Which types of cubic operator raise the lower bound

Example 1: disilane with its Si2–H8 bond stretched to 2.10 Å, in 6-31G

Disilane (H₆Si₂, SMILES [SiH3][SiH3], with its heavy atoms numbered from the left), with its Si2–H8 bond stretched from 1.47 to 2.10 Å. Its nuclei are fixed at these points, in Å:
Si1 −0.002 1.16 0
Si2 −0.032 −1.145 0
H3 0.682 1.712 −1.173
H4 −1.349 1.738 0
H5 0.682 1.712 1.173
H6 −0.716 −1.698 −1.173
H7 −0.716 −1.698 1.173
H8 1.898 −1.974 0
We keep 14 electrons in 28 localized RHF/6-31G orbitals, and freeze 20 core electrons. Filled in Hartree–Fock: 1 = σ(Si1–Si2), 2 = σ(Si1–H3), 3 = σ(Si1–H4), 4 = σ(Si1–H5), 5 = σ(Si2–H6), 6 = σ(Si2–H7), 7 = σ(Si2–H8). Empty: 8 = σ*(Si1–Si2), 9 = σ*(Si1–H3), 10 = σ*(Si1–H4), 11 = σ*(Si1–H5), 12 = σ*(Si2–H6), 13 = σ*(Si2–H7), 14 = σ*(Si2–H8). Outer (empty, and beyond the valence shells): 15–18 = s, px, py, pz on Si1; 19–22 = s, px, py, pz on Si2; 23 = s on H3; 24 = s on H4; 25 = s on H5; 26 = s on H6; 27 = s on H7; 28 = s on H8.

H is the Hamiltonian in these orbitals, defined by its integrals rounded to doubles, and E₀ is its lowest singlet energy, in this finite basis and not the continuum. Energies are in millihartree, measured from the Hartree–Fock energy, rounded to −581.15459 hartree. Hartree–Fock means the solution that our iterations reach, which need not be the lowest. Bounds are proved, rounding errors included, and other numbers are only computed. The bounds are rounded outwards, and the windows between them come from the printed numbers, as do percentages. A solve can stop short of its optimum, usually by under 0.1 millihartree, so two solves of the same program can differ slightly.

A lower bound L comes from a semidefinite program that writes H − L as a sum of squares, plus terms that vanish at this electron number and spin. The P, Q and G conditions supply the squares O†O in which O is a sum of terms a_p a_q (P), of terms a†_p a†_q (Q), or of terms a†_p a_q and a constant (G). The T2′ condition supplies (C + u)†(C + u) + (C + v)(C + v)†, whose three-body parts cancel. Here C is a sum of cubic terms a†_p a_q a_r, and u and v are sums of single annihilators. We use the doublet part of T2′, in which C has spin ½ and is a sum of terms E_pq a_r, where E_pq = a†_p↑ a_q↑ + a†_p↓ a_q↓. The dual program minimizes the energy over one- and two-electron density matrices that give the vanishing terms a zero mean and no allowed square a negative one. No real state need have these relaxed density matrices. A square's mean is a quadratic form in its coefficients, so each condition says that this form's matrix has no negative eigenvalue. To write it, we normal-order the terms with respect to Hartree–Fock, and count distinct products of spin-orbital operators as orthonormal.

An upper bound comes from a trial state, for which we try two or more choices of orbitals and starting point, suggested by a rough solve with T2′, and keep the most promising. Apart from the bound, we compute the state's second-order perturbation correction, from a random sample of its terms if there are too many to sum.

A selected-CI trial state of about 1.5 million determinants in localized orbitals gives E₀ ≤ −166.5, and second-order perturbation theory would lower its energy by 0.77. P, Q and G give E₀ ≥ −219.5, so the window between the bounds is 53.0 wide.

The whole T2′ matrix has rows for 28³ = 21952 index triples pqr. It gives E₀ ≥ −169.0, a window of 2.5. We now build it up by type, with u and v ranging over all orbitals. We sort the orbitals into classes: c = 7, 14 (most correlated, with an occupation in the trial state more than 0.06 from Hartree–Fock's); f = 1–6 (other filled); e = 8–13 (other empty valence); o = 15–28 (outer). A pattern such as o†co stands for the terms a†_p a_q a_r with p in o, one of q and r in c and the other in o, and ∗ is any orbital. Each round tries adding each of several patterns, and keeps the one that gains most per new triple. We stop after 11 rounds, or sooner if we have 94% of the whole matrix's gain or fewer than three candidates.

Before trying a change, we find the lowest and the fifth-lowest eigenvalue of the enlarged T2′ matrix at the present relaxed density matrices, in thousandths. A negative eigenvalue is a violation, and any above −0.05 is shown as 0.

We consider the patterns with at most one ∗. A round's candidates are those that hold under 45% of all triples and would add something, counting as one any that would add the same triples. If that makes 20 or more, we cut them down to those that would add at least 10% to our triples, or at least 2% of all triples. If there are more than twelve candidates, we make a quick estimate of the lowest eigenvalue with each, and try the seven with the lowest ratio of that to (new triples)^0.6, and four others at random.

Round 1. We try 11 of the 66 candidates.
pattern | new triples | lowest eigenvalue | fifth
c†e∗ | 600 | −3.5 | −1.8
f†fe | 432 | −6.8 | −4.5
f†ee | 216 | −11.3 | −0.3
f†e∗ | 1800 | −20.6 | −8.5
e†c∗ | 648 | −4.4 | −2.0
e†ff | 216 | −11.3 | −2.4
e†fo | 1008 | 0 | 0
e†f∗ | 1800 | −15.8 | −9.0
o†o∗ | 8232 | −0.2 | −0.1
∗†ff | 1008 | −17.8 | −7.1
∗†ee | 1008 | −12.8 | −3.6
Gains (here and below, from the unrounded bounds), largest first: ∗†ff 11.9, e†f∗ 9.6, f†e∗ 7.8, e†ff 4.0, ∗†ee 1.6, f†fe 1.3, f†ee 1.2, c†e∗ 0.17, e†c∗ 0.17, e†fo 0.00, o†o∗ 0.00.
We add e†ff, which makes 216 triples and gives E₀ ≥ −215.5, a window of 49.0.

Round 2, with e†ff. We try 11 of the 64 candidates.
pattern | new triples | lowest eigenvalue | fifth
c†ce | 48 | −2.8 | −1.0
c†c∗ | 216 | −13.9 | −2.5
c†ff | 72 | −5.3 | −1.4
c†eo | 336 | −0.3 | −0.1
f†cc | 24 | −0.3 | 0
f†co | 336 | −0.2 | −0.1
e†cf | 144 | −9.0 | −2.7
e†ee | 216 | −8.1 | −4.7
o†oo | 2744 | −1.0 | −0.6
∗†cc | 112 | −13.1 | −1.3
∗†cf | 672 | −12.7 | −6.0
Gains, largest first: ∗†cf 5.6, c†c∗ 3.0, e†cf 2.4, e†ee 2.1, ∗†cc 1.7, c†ff 1.4, c†ce 0.69, o†oo 0.69, c†eo 0.10, f†co 0.08, f†cc 0.05.
We add c†ff, which makes 288 triples and gives E₀ ≥ −214.1, a window of 47.6.

Round 3, with e†ff and c†ff. We try 11 of the 61 candidates.
pattern | new triples | lowest eigenvalue | fifth
c†cf | 48 | −3.5 | −1.0
c†ce | 48 | −3.3 | −1.4
c†co | 112 | −0.6 | −0.1
c†c∗ | 216 | −9.9 | −3.4
f†ee | 216 | −0.1 | 0
e†cf | 144 | −10.3 | −3.1
e†ee | 216 | −7.0 | −4.5
∗†cc | 112 | −8.7 | −1.5
∗†cf | 672 | −14.0 | −6.1
∗†ce | 672 | −6.3 | −3.3
∗†fe | 2016 | −11.0 | −8.2
Gains, largest first: ∗†fe 8.3, ∗†cf 7.0, c†c∗ 3.3, e†cf 3.3, e†ee 2.3, ∗†ce 2.1, ∗†cc 1.4, c†cf 1.1, c†ce 0.81, c†co 0.19, f†ee 0.05.
We add c†cf, which makes 336 triples and gives E₀ ≥ −212.9, a window of 46.4.

Round 4, with e†ff, c†ff and c†cf. We try 11 of the 60 candidates.
pattern | new triples | lowest eigenvalue | fifth
c†ce | 48 | −4.3 | −1.6
c†c∗ | 168 | −8.9 | −2.0
c†fe | 144 | −3.8 | −2.4
c†ee | 72 | −5.0 | −0.2
e†cf | 144 | −11.0 | −3.6
e†ce | 144 | −2.8 | −1.1
e†ee | 216 | −7.1 | −4.4
o†cf | 336 | −1.5 | −0.5
o†e∗ | 4200 | −5.6 | −4.1
∗†cc | 112 | −8.8 | −1.5
∗†cf | 624 | −12.8 | −5.3
Gains, largest first: ∗†cf 5.8, o†e∗ 4.8, e†cf 3.9, e†ee 2.6, c†c∗ 2.1, ∗†cc 1.6, c†ce 0.95, o†cf 0.81, c†fe 0.55, e†ce 0.37, c†ee 0.18.
We add e†cf, which makes 480 triples and gives E₀ ≥ −209.0, a window of 42.5.

Round 5, with e†ff, c†ff, c†cf and e†cf. We try 11 of the 59 candidates.
pattern | new triples | lowest eigenvalue | fifth
c†ce | 48 | −2.9 | −1.7
c†c∗ | 168 | −8.6 | −2.7
c†fe | 144 | −3.9 | −2.4
c†e∗ | 600 | −6.2 | −4.8
f†cf | 144 | −3.0 | −1.5
f†c∗ | 648 | −5.9 | −3.7
f†fe | 432 | −7.3 | −5.0
e†c∗ | 504 | −3.6 | −2.3
e†ee | 216 | −5.2 | −3.8
o†fo | 2352 | −1.3 | −1.0
∗†cc | 112 | −9.0 | −2.3
Gains, largest first: f†fe 5.4, ∗†cc 2.4, c†c∗ 2.2, c†e∗ 1.8, e†ee 1.5, f†c∗ 1.2, o†fo 1.0, e†c∗ 0.94, c†ce 0.70, c†fe 0.60, f†cf 0.54.
We add ∗†cc, which makes 592 triples and gives E₀ ≥ −206.6, a window of 40.1.

Round 6, with e†ff, c†ff, c†cf, e†cf and ∗†cc. We try 11 of the 56 candidates.
pattern | new triples | lowest eigenvalue | fifth
c†c∗ | 160 | −2.0 | −1.5
c†eo | 336 | −0.2 | −0.1
f†cf | 144 | −8.1 | −2.3
f†c∗ | 624 | −8.6 | −4.2
f†ff | 216 | −3.7 | −2.2
f†fe | 432 | −7.1 | −4.8
f†ee | 216 | −2.1 | −0.1
e†ce | 144 | −4.3 | −1.7
e†ee | 216 | −5.4 | −3.7
∗†cf | 480 | −10.1 | −3.3
∗†ee | 1008 | −6.9 | −5.0
Gains, largest first: f†fe 5.6, ∗†ee 3.5, ∗†cf 3.2, f†c∗ 1.5, f†ff 1.4, e†ee 1.4, f†cf 0.93, c†c∗ 0.81, e†ce 0.42, c†eo 0.11, f†ee 0.10.
We add f†fe, which makes 1024 triples and gives E₀ ≥ −200.9, a window of 34.4.

Round 7, with e†ff, c†ff, c†cf, e†cf, ∗†cc and f†fe. We try 11 of the 54 candidates.
pattern | new triples | lowest eigenvalue | fifth
c†fo | 336 | −0.7 | −0.4
f†cf | 144 | −9.3 | −2.3
f†c∗ | 624 | −9.9 | −3.6
f†ff | 216 | −4.3 | −2.1
f†e∗ | 1368 | −9.5 | −3.1
e†ce | 144 | −5.5 | −1.2
e†c∗ | 480 | −6.2 | −1.7
e†eo | 1008 | −1.4 | −0.6
o†ff | 504 | −4.1 | −2.2
∗†cf | 480 | −11.2 | −3.0
∗†ce | 672 | −7.4 | −3.2
Gains, largest first: o†ff 6.8, f†e∗ 3.4, ∗†cf 3.3, f†c∗ 1.8, ∗†ce 1.8, f†ff 1.2, f†cf 1.0, e†eo 0.77, e†c∗ 0.71, e†ce 0.48, c†fo 0.36.
We add o†ff, which makes 1528 triples and gives E₀ ≥ −194.2, a window of 27.7.

Round 8, with e†ff, c†ff, c†cf, e†cf, ∗†cc, f†fe and o†ff. We try 11 of the 47 candidates.
pattern | new triples | lowest eigenvalue | fifth
f†c∗ | 624 | −11.9 | −3.3
f†ff | 216 | −4.4 | −2.2
f†f∗ | 1368 | −12.3 | −4.0
f†ee | 216 | −4.3 | −0.2
f†oo | 1176 | −0.6 | 0
e†c∗ | 480 | −7.6 | −1.8
e†ee | 216 | −1.3 | −0.7
o†fo | 2352 | −1.4 | −0.8
∗†cf | 480 | −12.7 | −3.0
∗†ce | 672 | −8.8 | −3.1
∗†fe | 1584 | −5.2 | −3.7
Gains, largest first: ∗†fe 4.3, ∗†cf 4.0, f†f∗ 3.8, f†c∗ 1.8, ∗†ce 1.8, f†ff 1.7, o†fo 1.2, e†c∗ 0.79, f†ee 0.62, e†ee 0.54, f†oo 0.06.
We add ∗†cf, which makes 2008 triples and gives E₀ ≥ −190.2, a window of 23.7.

Round 9, with e†ff, c†ff, c†cf, e†cf, ∗†cc, f†fe, o†ff and ∗†cf. We try 11 of the 44 candidates.
pattern | new triples | lowest eigenvalue | fifth
c†f∗ | 480 | −2.0 | −1.4
c†e∗ | 600 | −3.7 | −1.9
f†ff | 216 | −3.9 | −2.2
f†ee | 216 | −4.6 | −0.9
f†e∗ | 1368 | −7.7 | −2.4
e†fe | 432 | −3.2 | −2.2
o†ee | 504 | −1.2 | −0.8
o†oo | 2744 | −0.6 | −0.4
∗†ce | 672 | −4.4 | −2.5
∗†ee | 1008 | −5.8 | −1.9
∗†oo | 5488 | −0.8 | −0.6
Gains, largest first: f†e∗ 2.9, e†fe 2.6, ∗†ee 2.0, f†ff 1.8, ∗†ce 1.8, c†e∗ 1.4, ∗†oo 0.95, c†f∗ 0.89, f†ee 0.70, o†ee 0.56, o†oo 0.53.
We add f†ff, which makes 2224 triples and gives E₀ ≥ −188.4, a window of 21.9.

Round 10, with e†ff, c†ff, c†cf, e†cf, ∗†cc, f†fe, o†ff, ∗†cf and f†ff. We try 11 of the 40 candidates.
pattern | new triples | lowest eigenvalue | fifth
c†e∗ | 600 | −3.3 | −1.4
f†e∗ | 1368 | −6.6 | −2.9
e†c∗ | 480 | −2.8 | −1.3
e†fe | 432 | −3.3 | −2.5
e†e∗ | 1800 | −5.4 | −4.1
o†o∗ | 8232 | −2.8 | −2.1
∗†ce | 672 | −4.1 | −2.3
∗†fo | 4704 | −2.7 | −1.7
∗†ee | 1008 | −4.3 | −2.0
∗†eo | 4704 | −2.8 | −2.1
∗†oo | 5488 | −0.9 | −0.7
Gains, largest first: e†e∗ 5.5, o†o∗ 3.7, e†fe 3.6, f†e∗ 3.3, ∗†fo 3.3, ∗†eo 2.6, ∗†ee 2.2, ∗†ce 2.1, c†e∗ 1.7, ∗†oo 1.0, e†c∗ 0.97.
We add e†fe, which makes 2656 triples and gives E₀ ≥ −184.8, a window of 18.3.

Round 11, with e†ff, c†ff, c†cf, e†cf, ∗†cc, f†fe, o†ff, ∗†cf, f†ff and e†fe. We try 11 of the 38 candidates.
pattern | new triples | lowest eigenvalue | fifth
c†eo | 336 | −0.3 | −0.1
c†e∗ | 600 | −2.5 | −1.4
f†c∗ | 480 | −2.4 | −0.3
f†e∗ | 1368 | −4.8 | −2.9
e†c∗ | 480 | −2.7 | −1.0
e†e∗ | 1368 | −3.1 | −1.4
o†ce | 336 | −1.3 | −0.7
o†fe | 1008 | −2.2 | −1.3
∗†ce | 672 | −3.6 | −2.3
∗†fo | 4704 | −3.2 | −2.5
∗†oo | 5488 | −1.9 | −1.2
Gains, largest first: ∗†fo 5.2, f†e∗ 3.1, ∗†ce 2.2, o†fe 2.0, e†e∗ 1.9, ∗†oo 1.8, c†e∗ 1.7, e†c∗ 1.1, f†c∗ 0.65, o†ce 0.53, c†eo 0.18.
We add ∗†ce, which makes 3328 triples and gives E₀ ≥ −182.6, a window of 16.1.

So 15% of the triples gain 36.9 of the possible 50.5, or 73%.

Example 2: trisilane with its Si2–H7 and Si2–H8 bonds stretched to 2.10 Å, in STO-3G

The definitions and methods carry over from above, with every symbol now referring to this example.

Trisilane (H₈Si₃, SMILES [SiH3][SiH2][SiH3], with its heavy atoms numbered from the left), with its Si2–H7 and Si2–H8 bonds stretched from 1.47 to 2.10 Å. Its nuclei are fixed at these points, in Å:
Si1 1.964 0 −0.407
Si2 0 0 0.818
Si3 −1.964 0 −0.407
H4 2.054 −1.173 −1.281
H5 2.054 1.173 −1.281
H6 3.183 0 0.405
H7 0 −1.641 2.128
H8 0 1.641 2.128
H9 −2.054 1.173 −1.281
H10 −2.054 −1.173 −1.281
H11 −3.183 0 0.405
We keep 20 electrons in 20 localized RHF/STO-3G orbitals, and freeze 30 core electrons. Filled in Hartree–Fock: 1 = σ(Si1–Si2), 2 = σ(Si1–H4), 3 = σ(Si1–H5), 4 = σ(Si1–H6), 5 = σ(Si2–Si3), 6 = σ(Si2–H7), 7 = σ(Si2–H8), 8 = σ(Si3–H9), 9 = σ(Si3–H10), 10 = σ(Si3–H11). Empty: 11 = σ*(Si1–Si2), 12 = σ*(Si1–H4), 13 = σ*(Si1–H5), 14 = σ*(Si1–H6), 15 = σ*(Si2–Si3), 16 = σ*(Si2–H7), 17 = σ*(Si2–H8), 18 = σ*(Si3–H9), 19 = σ*(Si3–H10), 20 = σ*(Si3–H11).

Energies are in millihartree, measured from the Hartree–Fock energy, rounded to −861.25374 hartree.

A selected-CI trial state of about 500,000 determinants in localized orbitals gives E₀ ≤ −237.3, and second-order perturbation theory would lower its energy by 0.58. P, Q and G give E₀ ≥ −313.4, so the window between the bounds is 76.1 wide.

The whole T2′ matrix has rows for 20³ = 8000 index triples pqr. It gives E₀ ≥ −239.8, a window of 2.5. We now build it up by type, with u and v ranging over all orbitals. We sort the orbitals into classes: b = 2–4, 6–10 (filled bonds to H); B = 12–14, 16–20 (empty antibonds to H); f = 1, 5 (other filled); e = 11, 15 (other empty). A pattern such as e†be stands for the terms a†_p a_q a_r with p in e, one of q and r in b and the other in e, and ∗ is any orbital. Each round tries adding each of several patterns, and keeps the one that gains most.

We consider the patterns with at most one ∗. If there are more than twelve candidates, we make a quick estimate of the lowest eigenvalue with each, and try the seven with the lowest estimates, and four others at random.

Round 1. We try 11 of the 66 candidates.
pattern | new triples | lowest eigenvalue | fifth
b†b∗ | 2048 | −10.3 | −7.4
b†B∗ | 2048 | −13.1 | −9.7
b†e∗ | 608 | −8.9 | −3.4
B†b∗ | 2048 | −15.7 | −11.0
B†Be | 256 | −0.9 | −0.5
B†B∗ | 2048 | −10.7 | −8.4
f†bb | 128 | 0 | 0
e†be | 64 | −0.7 | 0
∗†bb | 1280 | −12.2 | −5.3
∗†bB | 2560 | −10.2 | −8.1
∗†Be | 640 | −3.0 | −1.5
Gains (here and below, from the unrounded bounds), largest first: B†b∗ 13.1, b†B∗ 11.2, ∗†bB 9.1, ∗†bb 6.6, B†B∗ 6.0, b†b∗ 5.9, b†e∗ 0.75, ∗†Be 0.06, B†Be 0.01, f†bb 0.01, e†be 0.00.
We add B†b∗, which makes 2048 triples and gives E₀ ≥ −300.2, a window of 62.9.

Round 2, with B†b∗. We try 11 of the 31 candidates.
pattern | new triples | lowest eigenvalue | fifth
b†b∗ | 2048 | −16.1 | −11.1
b†Be | 256 | −7.8 | −3.2
b†B∗ | 2048 | −14.3 | −10.7
b†f∗ | 608 | −12.0 | −7.8
B†Be | 256 | −13.6 | −2.8
B†B∗ | 1024 | −17.6 | −10.3
B†e∗ | 352 | −15.6 | −4.6
f†b∗ | 512 | −9.3 | −5.6
∗†be | 384 | −8.0 | −5.2
∗†Be | 640 | −14.8 | −8.3
∗†fe | 160 | −14.9 | −6.3
Gains, largest first: b†B∗ 17.3, b†b∗ 15.7, ∗†Be 12.0, B†B∗ 11.7, ∗†fe 8.7, b†f∗ 7.4, f†b∗ 7.3, b†Be 5.3, B†e∗ 4.7, ∗†be 4.6, B†Be 2.6.
We add b†B∗, which makes 4096 triples and gives E₀ ≥ −282.9, a window of 45.6.

Round 3, with B†b∗ and b†B∗. We try 11 of the 26 candidates.
pattern | new triples | lowest eigenvalue | fifth
b†b∗ | 1024 | −11.4 | −6.4
B†B∗ | 1024 | −12.1 | −6.6
B†f∗ | 352 | −9.3 | −5.2
B†e∗ | 352 | −11.7 | −4.5
f†bB | 256 | −3.5 | −2.5
f†B∗ | 512 | −14.8 | −5.1
e†bB | 256 | −5.2 | −2.5
e†b∗ | 512 | −10.6 | −6.3
∗†bb | 768 | −5.6 | −3.4
∗†bf | 384 | −10.8 | −6.5
∗†Be | 384 | −10.9 | −7.4
Gains, largest first: f†B∗ 10.4, e†b∗ 10.3, B†B∗ 9.6, ∗†Be 8.9, ∗†bf 8.3, b†b∗ 7.4, B†e∗ 7.0, B†f∗ 6.7, ∗†bb 4.0, e†bB 2.5, f†bB 1.9.
We add f†B∗, which makes 4608 triples and gives E₀ ≥ −272.5, a window of 35.2.

Round 4, with B†b∗, b†B∗ and f†B∗. We try 11 of the 23 candidates.
pattern | new triples | lowest eigenvalue | fifth
b†b∗ | 1024 | −10.1 | −4.5
b†e∗ | 352 | −9.9 | −4.1
B†Be | 256 | −6.1 | −2.3
B†B∗ | 1024 | −9.6 | −4.2
B†e∗ | 352 | −8.7 | −3.9
f†b∗ | 256 | −8.3 | −2.4
e†bB | 256 | −5.1 | −3.0
e†b∗ | 512 | −8.4 | −5.6
∗†be | 384 | −8.2 | −3.1
∗†Bf | 320 | −3.4 | −1.8
∗†fe | 160 | −9.6 | −6.6
Gains, largest first: ∗†fe 9.7, e†b∗ 8.9, B†B∗ 7.8, b†e∗ 6.3, B†e∗ 5.9, b†b∗ 5.6, ∗†be 5.5, f†b∗ 4.8, B†Be 3.5, e†bB 3.3, ∗†Bf 2.6.
We add ∗†fe, which makes 4768 triples and gives E₀ ≥ −262.8, a window of 25.5.

Round 5, with B†b∗, b†B∗, f†B∗ and ∗†fe. We try 11 of the 22 candidates.
pattern | new triples | lowest eigenvalue | fifth
b†bb | 512 | −2.9 | −1.5
b†be | 256 | −3.2 | −1.8
b†b∗ | 1024 | −6.3 | −4.4
b†e∗ | 288 | −6.9 | −2.8
B†B∗ | 1024 | −7.1 | −3.9
B†e∗ | 288 | −4.4 | −2.3
f†b∗ | 256 | −5.1 | −1.6
e†b∗ | 512 | −8.7 | −3.7
e†B∗ | 512 | −5.5 | −3.8
∗†bb | 768 | −5.8 | −3.1
∗†be | 384 | −7.5 | −3.8
Gains, largest first: e†b∗ 8.3, B†B∗ 6.5, e†B∗ 5.9, ∗†bb 5.1, b†e∗ 5.0, ∗†be 4.9, b†b∗ 4.5, B†e∗ 3.8, f†b∗ 3.8, b†bb 2.2, b†be 2.0.
We add e†b∗, which makes 5280 triples and gives E₀ ≥ −254.5, a window of 17.2.

Round 6, with B†b∗, b†B∗, f†B∗, ∗†fe and e†b∗. We try 11 of the 20 candidates.
pattern | new triples | lowest eigenvalue | fifth
b†bb | 512 | −2.4 | −1.0
b†be | 256 | −1.8 | −0.5
b†b∗ | 1024 | −3.7 | −2.1
b†f∗ | 288 | −2.1 | −0.8
B†B∗ | 1024 | −4.7 | −3.0
B†f∗ | 288 | −2.1 | −1.3
B†e∗ | 288 | −2.1 | −0.9
f†b∗ | 256 | −3.2 | −1.5
e†B∗ | 256 | −3.2 | −1.7
∗†bb | 640 | −2.6 | −1.3
∗†bf | 320 | −2.7 | −1.2
Gains, largest first: B†B∗ 4.4, e†B∗ 3.4, b†b∗ 3.1, ∗†bb 2.7, B†f∗ 2.6, f†b∗ 2.3, B†e∗ 2.1, b†bb 1.9, b†f∗ 1.7, ∗†bf 1.4, b†be 0.75.
We add B†B∗, which makes 6304 triples and gives E₀ ≥ −250.1, a window of 12.8.

Round 7, with B†b∗, b†B∗, f†B∗, ∗†fe, e†b∗ and B†B∗.
pattern | new triples | lowest eigenvalue | fifth
b†bb | 512 | −1.5 | −0.6
b†bf | 256 | −1.4 | −0.6
b†be | 256 | −2.0 | −0.8
b†b∗ | 1024 | −3.1 | −2.0
b†f∗ | 288 | −1.5 | −0.7
b†e∗ | 288 | −2.2 | −1.0
f†b∗ | 256 | −2.4 | −0.8
e†B∗ | 256 | −1.8 | −1.0
∗†bb | 640 | −2.1 | −1.0
∗†bf | 320 | −2.1 | −0.9
∗†be | 320 | −2.3 | −1.0
Gains, largest first: b†b∗ 2.9, b†e∗ 2.4, e†B∗ 2.4, f†b∗ 2.0, ∗†bb 2.0, b†f∗ 1.7, ∗†be 1.7, ∗†bf 1.4, b†bb 1.3, b†be 1.2, b†bf 0.99.
We add b†b∗, which makes 7328 triples and gives E₀ ≥ −247.2, a window of 9.9.

So 92% of the triples gain 66.2 of the possible 73.6, or 90%.